Building the Kantorovich potential of five electrons on 13 sites of a triangular lattice

A finite lattice model has five electrons, at most one per site. Along two unit vectors at 60°, the sites are A (1,0), B (2,0), C (0,1), D (1,1), E (2,1), F (3,1), G (0,2), H (1,2), J (2,2), K (3,2), L (0,3), M (1,3), P (2,3):

   A B
  C D E F
   G H J K
    L M P

The Coulomb pair energy 100/r is rounded to w = 100, 58, 50, 38, 33, 29, 28 at squared distances r² = 1, 3, 4, 7, 9, 12, 13. The mean occupations are ρ = A 0.5, B 0.5, C 0.6, D 0.4, E 0.1, F 0.3, G 0.3, H 0.1, J 0.4, K 0.6, L 0.2, M 0.5, P 0.5. A plan is a mixture of configurations (lists of occupied sites) with these means, and V is the least mean repulsion of any plan. No quantum state with these occupations has less.

The pair energies are
    B   C   D   E   F   G   H   J   K   L   M   P
A 100 100 100  58  38  58  50  38  29  38  33  28
B      58 100 100  58  50  58  50  38  38  38  33
C         100  50  33 100  58  38  28  50  38  29
D             100  50 100 100  58  38  58  50  38
E                 100  58 100 100  58  50  58  50
F                      38  58 100 100  38  50  58
G                         100  50  33 100  58  38
H                             100  50 100 100  58
J                                 100  58 100 100
K                                      38  58 100
L                                         100  50
M                                             100

Given any potential u on the sites, call a configuration's repulsion minus its sum of u its net energy. If c is the lowest of the 1287 net energies, averaging gives V ≥ c + Σ u_i ρ_i. Start from the Hartree potential Σ_{j≠i} w_ij ρ_j, rounded: u = A 260, B 259, C 245, D 327, E 345, F 277, G 289, H 355, J 327, K 243, L 269, M 271, P 263. The lowest is AFGHP, with c = 524 − 260 − 277 − 289 − 355 − 263 = −920, so V ≥ −920 + 1374.5 = 454.5.

If every lowest configuration has at most k electrons in a set S, but ρ(S) > k, raising u on S by δ gains δ(ρ(S) − k), until a fuller configuration ties. Each step scans many sets for an S with a large gain. It lists the configurations that are lowest, then one that ties with them soonest and its present net energy.
1. S = BCDJK has ρ = 2.5 but gets none from AFGHP. BCFHP has 2 there, at 501 − 259 − 245 − 277 − 355 − 263 = −898, so δ = 22/2 = 11. Now u = (260, 270, 256, 338, 345, 277, 289, 355, 338, 254, 269, 271, 263), c = −920, V ≥ 482.
2. S = ABCDFGJKMP has ρ = 4.6 but gets 4 from AFGHP, BCFHP. ADFGP has 5 there, at 546 − 260 − 338 − 277 − 289 − 263 = −881, so δ = 39. Now u = (299, 309, 295, 377, 345, 316, 328, 355, 377, 293, 269, 310, 302), c = −1076, V ≥ 505.4.
3. S = ABCKLMP has ρ = 3.4 but gets at most 3 from ADFGP, AFGHP, AFGJP, BCFHP, BDGJP. BCJLP has 4 there, at 504 − 309 − 295 − 377 − 269 − 302 = −1048, so δ = 28. Now u = (327, 337, 323, 377, 345, 316, 328, 355, 377, 321, 297, 338, 330), c = −1160, V ≥ 516.6.
4. S = CDFGJKMP has ρ = 3.6 but gets 3 from BCFHP, BCJLP. BCDKM has 4 there, at 546 − 337 − 323 − 377 − 321 − 338 = −1150, so δ = 10. Now u = (327, 337, 333, 387, 345, 326, 338, 355, 387, 331, 297, 348, 340), c = −1190, V ≥ 522.6.
5. S = ADHJ has ρ = 1.4 but gets 1 from BCDKM, BCFHP, BCJKM, BCJLP. ABGJP has 2 there, at 545 − 327 − 337 − 338 − 387 − 340 = −1184, so δ = 6. Now u = (333, 337, 333, 393, 345, 326, 338, 361, 393, 331, 297, 348, 340), c = −1196, V ≥ 525.
6. S = AC has ρ = 1.1 but gets 1 from ABGJP, BCDKM, BCFHP, BCJKM, BCJLP. ACFHP has 2 there, at 510 − 333 − 333 − 326 − 361 − 340 = −1183, so δ = 13. Now u = (346, 337, 346, 393, 345, 326, 338, 361, 393, 331, 297, 348, 340), c = −1209, V ≥ 526.3.
7. S = EFGKL has ρ = 1.5 but gets 1 from ABGJP, ACFHP, BCDKM, BCFHP, BCJKM, BCJLP. AEGKM has 3 there, at 501 − 346 − 345 − 338 − 331 − 348 = −1207, so δ = 2/2 = 1. Now u = (346, 337, 346, 393, 346, 327, 339, 361, 393, 332, 298, 348, 340), c = −1210, V ≥ 526.8.
8. S = KP has ρ = 1.1 but gets 1 from ABGJP, ACFHP, AEGKM, BCDKM, BCFHP, BCJKL, BCJKM, BCJLP. BCHKP has 2 there, at 510 − 337 − 346 − 361 − 332 − 340 = −1206, so δ = 4. Now u = (346, 337, 346, 393, 346, 327, 339, 361, 393, 336, 298, 348, 344), c = −1214, V ≥ 527.2.
9. S = DEFJKP has ρ = 2.3 but gets 2 from ABGJP, ACFHP, AEGKM, BCDKM, BCFHP, BCHKP, BCJKL, BCJKM, BCJLP. ADFMP has 3 there, at 545 − 346 − 393 − 327 − 348 − 344 = −1213, so δ = 1. Now u = (346, 337, 346, 394, 347, 328, 339, 361, 394, 337, 298, 348, 345), c = −1216, V ≥ 527.5.
10. S = CDEFGJKP has ρ = 3.2 but gets 3 from ABGJP, ACFHP, ADFMP, AEGKM, BCDKM, BCFHP, BCHKP, BCJKL, BCJKM, BCJLP. BCGJP has 4 there, at 546 − 337 − 346 − 339 − 394 − 345 = −1215, so δ = 1. Now u = (346, 337, 347, 395, 348, 329, 340, 361, 395, 338, 298, 348, 346), c = −1219, V ≥ 527.7.
11. S = DFGHJK has ρ = 2.1 but gets at most 2 from ABGJP, ACFHP, ADFMP, AEGKM, BCDKM, BCFHP, BCGJP, BCHKP, BCJKL, BCJKM, BCJLP, CDFMP. ADJKM has 3 there, at 604 − 346 − 395 − 395 − 338 − 348 = −1218, so δ = 1. Now u = (346, 337, 347, 396, 348, 330, 341, 362, 396, 339, 298, 348, 346), c = −1221, V ≥ 527.8.
12. S = ACDGKLP has ρ = 3.1 but gets at most 3 from ABGJP, ACFHP, ADFMP, ADJKM, AEGKM, BCDKM, BCFHP, BCGJP, BCHKP, BCJKL, BCJKM, CDFMP. ADFLP has 4 there, at 496 − 346 − 396 − 330 − 298 − 346 = −1220, so δ = 1. Now u = (347, 337, 348, 397, 348, 330, 342, 362, 396, 340, 299, 348, 347), c = −1224, V ≥ 527.9.

No set is short now, yet the lowest configurations still can't be mixed into ρ. Maximizing over all potentials at once, a linear program, gives u = (354, 337, 355, 396, 343, 336, 346, 352, 395, 353, 297, 346, 354), c = −1241 and V ≥ 529.2. Its lowest configurations do yield a plan, which attains that bound:
probability | configuration | repulsion | sum of u
0.2 | ABGJP | 100 + 58 + 38 + 28 + 50 + 50 + 33 + 50 + 38 + 100 = 545 | 1786
0.1 | ACJKM | 100 + 38 + 29 + 33 + 38 + 28 + 38 + 100 + 100 + 58 = 562 | 1803
0.1 | ADFLP | 100 + 38 + 38 + 28 + 50 + 58 + 38 + 38 + 58 + 50 = 496 | 1737
0.1 | AEGKM | 58 + 58 + 29 + 33 + 58 + 58 + 58 + 33 + 58 + 58 = 501 | 1742
0.1 | BCDKM | 58 + 100 + 38 + 38 + 100 + 28 + 38 + 38 + 50 + 58 = 546 | 1787
0.1 | BCHKP | 58 + 58 + 38 + 33 + 58 + 28 + 29 + 50 + 58 + 100 = 510 | 1751
0.1 | BCJKL | 58 + 50 + 38 + 38 + 38 + 28 + 50 + 100 + 58 + 38 = 496 | 1737
0.1 | CDFKM | 100 + 33 + 28 + 38 + 50 + 38 + 50 + 100 + 50 + 58 = 545 | 1786
0.1 | CDFMP | 100 + 33 + 38 + 29 + 50 + 50 + 38 + 50 + 58 + 100 = 546 | 1787
Hence V = 0.2·545 + 0.1·562 + 0.1·496 + 0.1·501 + 0.1·546 + 0.1·510 + 0.1·496 + 0.1·545 + 0.1·546 = 529.2, which is 157.86 below the mean field, Σ_{i<j} w_ij ρ_i ρ_j = 687.06. Relative to that 157.86, the gap was 47% initially, 8.0% after step 3, 1.8% after step 6, 1.1% after step 9 and 0.82% after step 12.